Inner projections for two charged anyons with statistics parameter 1/2 in a trap

Two anyons in a plane gain the phase exp(iπα), α = 1/2, on exchange, and their wavefunction vanishes at contact. They have H = ½(p₁² + p₂² + r₁² + r₂²) + V in oscillator units, with V = 10/r at distance r. E is the lowest level with relative angular momentum −2 + α and an unexcited centre of mass.

Bounds are rounded outwards (lower ones down, upper ones up). Gaps come from the printed numbers.

Write the state as f(r) times the free r^(3/2) exp(−r²/4). On f, H = 7/2 + K + V, and means ⟨…⟩ have the weight r⁴ exp(−r²/2). Here Krᵏ = k rᵏ − k(k + 3) rᵏ⁻², so Kr = −4/r + r and Kr² = −10 + 2r². Its levels are 0, 2, 4, 6, … ⟨Krᵏ⟩ = 0 and ⟨r⟩ = μ = (8/3)√(2/π) ≈ 2.127692 give ⟨r⁻¹⟩ = (1/4)μ, ⟨r²⟩ = 5, ⟨r³⟩ = 6μ, ⟨r⁴⟩ = 35 and ⟨r⁵⟩ = 48μ.

Schwarz's inequality gives V ≥ |g⟩⟨g|/⟨g²/V⟩ for any g. Choosing g = (K − ε)f makes this weaker repulsion solvable: it lifts as many of K's levels above ε as the quadratic form G = ⟨fg⟩ + ⟨g²/V⟩ has negative directions. Try f = 1 + (5/2)r, with Kf = −10/r + (5/2)r and 1/V = r/10:
⟨f²⟩ = ⟨1 + 5r + (25/4)r²⟩ = 1 + 5μ + 125/4 = 129/4 + 5μ
⟨f Kf⟩ = ⟨−10/r − 25 + (5/2)r + (25/4)r²⟩ = −(5/2)μ − 25 + (5/2)μ + 125/4 = 25/4
⟨rf²⟩ = ⟨r + 5r² + (25/4)r³⟩ = μ + 25 + (75/2)μ = 25 + (77/2)μ
⟨rf Kf⟩ = ⟨−10 − 25r + (5/2)r² + (25/4)r³⟩ = −10 − 25μ + 25/2 + (75/2)μ = 5/2 + (25/2)μ
⟨r(Kf)²⟩ = ⟨100/r − 50r + (25/4)r³⟩ = 25μ − 50μ + (75/2)μ = (25/2)μ.
So G ≈ 8.9096 − 48.708ε + 10.692ε², negative from 0.191 to 4.365. K's next level is 2, so this proves only E − 7/2 ≥ 2. This f has the exact cusp, so (K + V)f = 25 + (5/2)r, with mean 4.53618 and variance 0.926. Temple's bound would need a mean below the free level 2.

At ε = 3.99, two levels must be lifted:
f = 1 + 0.13r − 0.18r²
g = −0.52/r − 2.19 − 0.3887r + 0.3582r²
⟨fg⟩ ≈ −1.027
⟨g²/V⟩ ≈ 0.5394;
f = 1 + 0.1r − 1.3r²
g = −0.4/r + 9.01 − 0.299r + 2.587r²
⟨fg⟩ ≈ ⟨−0.4/r + 8.97 + 1.122r − 9.1559r² + 0.6474r³ − 3.3631r⁴⟩ ≈ −144.1
⟨g²/V⟩ ≈ ⟨0.016/r − 0.7208 + 8.1419r − 0.74576r² + 4.6707r³ − 0.1547r⁴ + 0.66926r⁵⟩ ≈ 135.4.
G ≈ [[−0.4876, 0.00383], [0.00383, −8.7]] is negative definite, so E − 7/2 ≥ 3.99. Bazley's projection on 1, 2, 4, 8 and 16 of K's eigenfunctions gives 2.000, 4.000, 4.197470, 4.197473 and 4.1974799.

Building f from the first n of 1, r, r², …, with Rayleigh–Ritz in the same, encloses E − 7/2. Gaps are relative to V's shift of this level, about 4.20.
n | lower | upper | gap | time
2 | 3.99 | 4.34 | 8.3% | 8 ms
3 | 3.99 | 4.21 | 5.2% | 10 ms
4 | 4.19741 | 4.19756 | 0.0036% | 10 ms
6 | 4.19748415211 | 4.19748415220 | 2.1×10⁻⁹% | 20 ms
So 7.69748415211 ≤ E ≤ 7.69748415220.